Three electrons in a lattice of four wells, in one dimension

Three electrons (ħ = m = 1) move in the continuum between hard walls at x = ±4, in the potential v(x) = cos(πx). They have the softened Coulomb repulsion w(r) = 1/√(r² + 1). E is the lowest doublet, and E′ the lowest quartet.

Bounds, including those on w, one-electron levels and Onsager's cost, are rounded outwards (lower ones down, upper ones up). Gaps and the percentage recovered come from the printed numbers.

The lowest one-electron levels are:
orbital | free wavenumber | energy to first order in v | certified at least
1 | (1/8)π | 0.077 + 0 | −0.029
2 | (1/4)π | 0.308 + 0 | 0.178
3 | (3/8)π | 0.694 + 0 | 0.489
4 | (1/2)π | 1.234 − 0.500 | 0.709
Dropping w gives E ≥ −2 × 0.029 + 0.178 = 0.120, and w ≥ w(8) ≥ 0.124 for each of three pairs raises that to 0.492.

Onsager: w is positive definite, so the three electrons with countercharges 0.9, 1 and 0.9 at −2.5, 0 and 2.5 have energy ≥ 0, self-terms included. In place of their repulsion, v gains 0.9w(|x + 2.5|) + w(|x|) + 0.9w(|x − 2.5|), at a cost of ½(3 + 0.9² + 1² + 0.9²)w(0) + 1.8w(2.5) + 0.81w(5) ≤ 3.638. The new levels give E ≥ 2 × 1.432 + 1.559 − 3.638 = 0.785, recovering 51% of w's effect (about 1.30).

A preliminary trial state gives E ≤ 1.43. Bazley's inequality w ≥ P[P(w + c)⁻¹P]⁻¹P − c holds for any projection P and shift c > 0. If P keeps the orbital products with energy under the cutoff 1.43 + 3c, all others stay at or above 1.43, and a finite matrix gives the bound. Projected singly, the pairs in the orbitals (1,1,2), even or odd under exchange, would trade means for harmonic means:
pair | number | ⟨w⟩ | 1/⟨1/(w + 0.05)⟩ − 0.05
(1,1) even | 1 | 0.601 | 0.499
(1,2) odd | 1.5 | 0.512 − 0.162 ≈ 0.350 | 0.311
(1,2) even | 0.5 | 0.512 + 0.162 ≈ 0.674 | 0.584
First order is about 0.120 + 0.601 + 1.5 × 0.350 + 0.5 × 0.674 ≈ 1.583. The cutoff 1.58 keeps 17 doublets and gives 1.409. The best trial state's main configurations in the first eight orbitals have these uncertified weights.
orbitals | energy | in that matrix's lowest state | in the best trial state
(1,1,2) | −2 × 0.029 + 0.178 = 0.120 | 0.7801 | 0.7688
(1,2,3) | −0.029 + 0.178 + 0.489 = 0.638 | 0.1469 | 0.1485
(1,1,4) | −2 × 0.029 + 0.709 = 0.651 | 0.0564 | 0.0595
(1,3,4) | −0.029 + 0.489 + 0.709 = 1.169 | 0.0105 | 0.0107
(2,3,3) | 0.178 + 2 × 0.489 = 1.156 | 0.0055 | 0.0068
(2,4,4) | 0.178 + 2 × 0.709 = 1.596 | left out | 0.0020
(3,3,4) | 2 × 0.489 + 0.709 = 1.687 | left out | 0.0019
all others | – | 0.0006 | 0.0018

Rayleigh–Ritz gives upper bounds, and gaps are relative to w's effect, 1.30.
c | cutoff | states | lower | upper | gap | time
0.05 | 1.58 | 17 | 1.409 | 1.431 | 1.7% | 50 ms
0.7 | 3.53 | 44 | 1.4202 | 1.4224 | 0.17% | 60 ms
2 | 7.43 | 134 | 1.42154 | 1.42169 | 0.012% | 80 ms
5 | 16.43 | 472 | 1.4216435 | 1.4216467 | 0.00025% | 0.26 s
At the fixed cutoff 7.43, c = 0.1 gives 1.421188, c = 1 gives 1.421467, c = 2 gives 1.421548 and c = 2.2 gives only the omitted states' 7.43 − 3 × 2.2 = 0.83. Altogether 1.4216435 ≤ E ≤ 1.4216467.

The same method encloses the other state.
state | bound without w | main orbitals and weight | lower | upper | minus E
lowest quartet | 0.638 | (1,2,3), 93% | 1.663437 | 1.663453 | [0.2417903, 0.2418095]

Other repulsions give:
w | E | E′ − E
0.1/√(r² + 1) | [0.26539, 0.26540] | [0.48041, 0.48043]
0.25/√(r² + 1) | [0.47553, 0.47554] | [0.42845, 0.42847]
0.5/√(r² + 1) | [0.80893, 0.80895] | [0.35357, 0.35360]
1.5/√(r² + 1) | [1.97971, 1.97972] | [0.16828, 0.16830]